Error bounds on the C3–C7 π bond order in thiazolo[5,4-d]thiazole

Thiazolo[5,4-d]thiazole, C₄H₂N₂S₂, has the SMILES c1nc2scnc2s1, whose order numbers its heavy atoms. It is held planar, with these (y, z) in Å and their images under (y, z) → (−y, −z): C1 (−0.23, 2.16), N2 (−1.23, 1.31), C3 (−0.69, 0.05), S4 (−1.36, −1.51). Hydrogens lie on the outer bisectors, with C–H = 1.09 Å. Ĥ is the Coulomb Hamiltonian of 10 π electrons (62 more are frozen) in 8 orbitals: π₁² π₂² π₃² π₄² π₅² of Hartree–Fock (RHF) in cc-pVDZ, and the 3 virtual π combinations closest to the STO-3G space. Its rounded integrals define a finite-basis problem, not the continuum one. Energies are in mEh, with totals counted from E(RHF) = −1056.576 Eh. The Fock levels are π₁ −616 (20% each on C3 and C7), π₂ −520 (20% each on C1 and C5), π₃ −441 (30% each on S4 and S8), π₄ −364 (31% each on S4 and S8), π₅ −325 (25% each on C3 and C7), π₆ 164 (25% each on C1 and C5), π₇ 254 (21% each on C1 and C5) and π₈ 332 (30% each on C3 and C7). Percentages are uncertified weights of orbitals on atoms and, below, of vectors in excitations i → a of the RHF determinant (only the largest are listed).

ψ is the lowest of 600 ¹Ag states (in C₂h), and A is the C3–C7 π bond order, ½(u†v + v†u) summed over spin, for their atomic p_x orbitals u and v. Operators are projected on these states. Atomic orbitals are the valence STO-3G functions, projected on the active orbitals and Löwdin-orthogonalized. Enclose ⟨A⟩ in ψ from the means E, a and standard deviations σ, Δ of Ĥ, A in trial states φ: configuration interaction truncated by excitation rank. A sharp floor under the second level may be used. Bounds are rounded outwards. Widths are taken from the printed bounds; other table entries, intermediate steps and diagnostics use unrounded values.

As an exception, ratios quoted in the text come from the printed numbers. Bounds on sin θ are rounded up, and the worst-case cos θ down.

The one-electron matrix of A has the rounded eigenvalues −0.5, 0 (×6), 0.5. Filling the unrounded ones from either end with 5 pairs gives A₋ = −1 ≤ A ≤ A₊ = 1. Shell by shell, RHF gives 2×0.2042 (π₁) − 2×0.0075 (π₂) − 2×0.0928 (π₃) + 2×0.0001 (π₄) + 2×0.2536 (π₅) ≈ 0.715. The determinant's Δ² = 2×0.167² (π₃ → π₈) + 2×0.103² (π₅ → π₇) + 2×0.0954² (π₃ → π₆) + 2×0.0928² (π₁ → π₇) + 2×0.0475² (π₂ → π₈) + 2×0.0271² (π₂ → π₆) ≈ 0.34², and its σ² = 249² is 7.0% π₂ π₅ → π₆ π₇, 6.2% π₅² → π₈² and 5.9% π₁ π₅ → π₆ π₈. The second ¹Ag level (45% π₅ → π₇), rounded down, is β = 225. A verified Cholesky factorization of Ĥ − β plus a rank-one term proves that only ψ lies below it (this step needs the whole matrix, and is not timed below).

Write ψ = φ cos θ + χ sin θ, with χ ⊥ φ. Any admixture of levels above β adds to the spread of φ's energy, so (Temple, Eckart) tan θ ≤ σ/(β − E), which for CISD is 80.68/(225 + 71.4): at worst, sin θ = 0.2627 and cos θ = 0.9648. If B ⪰ 0 has mean b in φ, Cauchy–Schwarz gives ⟨B⟩ ≥ ⟨ψ|B|φ⟩²/b ≥ (b cos θ − Δ sin θ)²/b for a positive bracket (Weinhold). Here a = 0.692 and Δ = 0.4108. For B = A + 1 the bracket is 1.692×0.9648 − 0.4108×0.2627 = 1.525, so ⟨A⟩ ≥ −1 + 1.525²/1.692 ≈ 0.37. For B = 1 − A the bracket is 0.308×0.9648 − 0.4108×0.2627 = 0.189, so ⟨A⟩ ≤ 1 − 0.189²/0.308 ≈ 0.89.

The same steps for each trial state, with the milliseconds taken to find it, give:
φ | dimension | ms | E | σ | a | Δ | sin θ ≤ | lower | upper
RHF | 1 | <0.1 | 0.0 | 249 | 0.715 | 0.345 | 0.743 | −0.54 | A₊
CISD | 72 | 0.4 | −71.4 | 80.7 | 0.692 | 0.411 | 0.263 | 0.37 | 0.89
CISDT | 236 | 2 | −71.9 | 77.0 | 0.691 | 0.413 | 0.252 | 0.39 | 0.88
CISDTQ | 461 | 9 | −75.7 | 12.9 | 0.686 | 0.424 | 0.0430 | 0.646 | 0.723
CISDTQ5 | 572 | 13 | −75.7 | 10.9 | 0.686 | 0.424 | 0.0364 | 0.653 | 0.717

Every interval contains the RHF value, 0.7152, so the direction of the correlation shift is not decided. The width at CISDTQ5 is 2.2 times 0.0292, the distance from RHF's 0.7152 to the uncertified true 0.6860.

Diagonalization (uncertified) gives E₀ = −75.74 and ⟨A⟩ = 0.6860, and locates the slack. For some of the trial states, the table compares the bound on sin θ that an exact E₀ would allow with the true value, and then shows what the error χ is made of and how much it changes ⟨A⟩:
φ | E − E₀ | Eckart's √((E − E₀)/(β − E₀)) | true sin θ | χ | unsigned cosine of χ and (A − a)φ | linear term, sin 2θ ⟨χ, Aφ⟩ | ⟨A⟩ − a
CISD | 4.4 | 0.13 | 0.059 | 72% quadruples | 0.072 | −0.0035 | −0.0063
CISDT | 3.8 | 0.12 | 0.053 | 89% quadruples | 0.068 | −0.0030 | −0.0052
CISDTQ | 0.073 | 0.016 | 0.0058 | 59% 6-fold excitations | 0.032 | −0.00016 | −0.00020
CISDTQ5 | 0.048 | 0.013 | 0.0045 | 97% 6-fold excitations | 0.027 | −0.00010 | −0.00013

At CISDT, the bound on sin θ is 4.8 times the truth: it allows for an error only 301 above E₀, while the root-mean-square excitation is 1450. For CISDT, (A − a)φ is 67% singles and χ mainly quadruples, and taking the two as parallel overstates the linear term 15-fold.

With CISDTQ5's sin θ ≤ 0.0364, the same quantity at some other places (* averaged over equivalent places) is bounded too:
place | range | RHF | a | Δ | lower | upper
C1–N2* | [−1, 1] | 0.813 | 0.767 | 0.295 | 0.743 | 0.789
N2–C3* | [−1, 1] | 0.455 | 0.429 | 0.339 | 0.402 | 0.455
C3–S4* | [−1, 1] | 0.371 | 0.360 | 0.294 | 0.336 | 0.382
S4–C5* | [−1, 1] | 0.467 | 0.440 | 0.310 | 0.415 | 0.463

This proves the order C3–S4 < {N2–C3, S4–C5} < C3–C7 < C1–N2.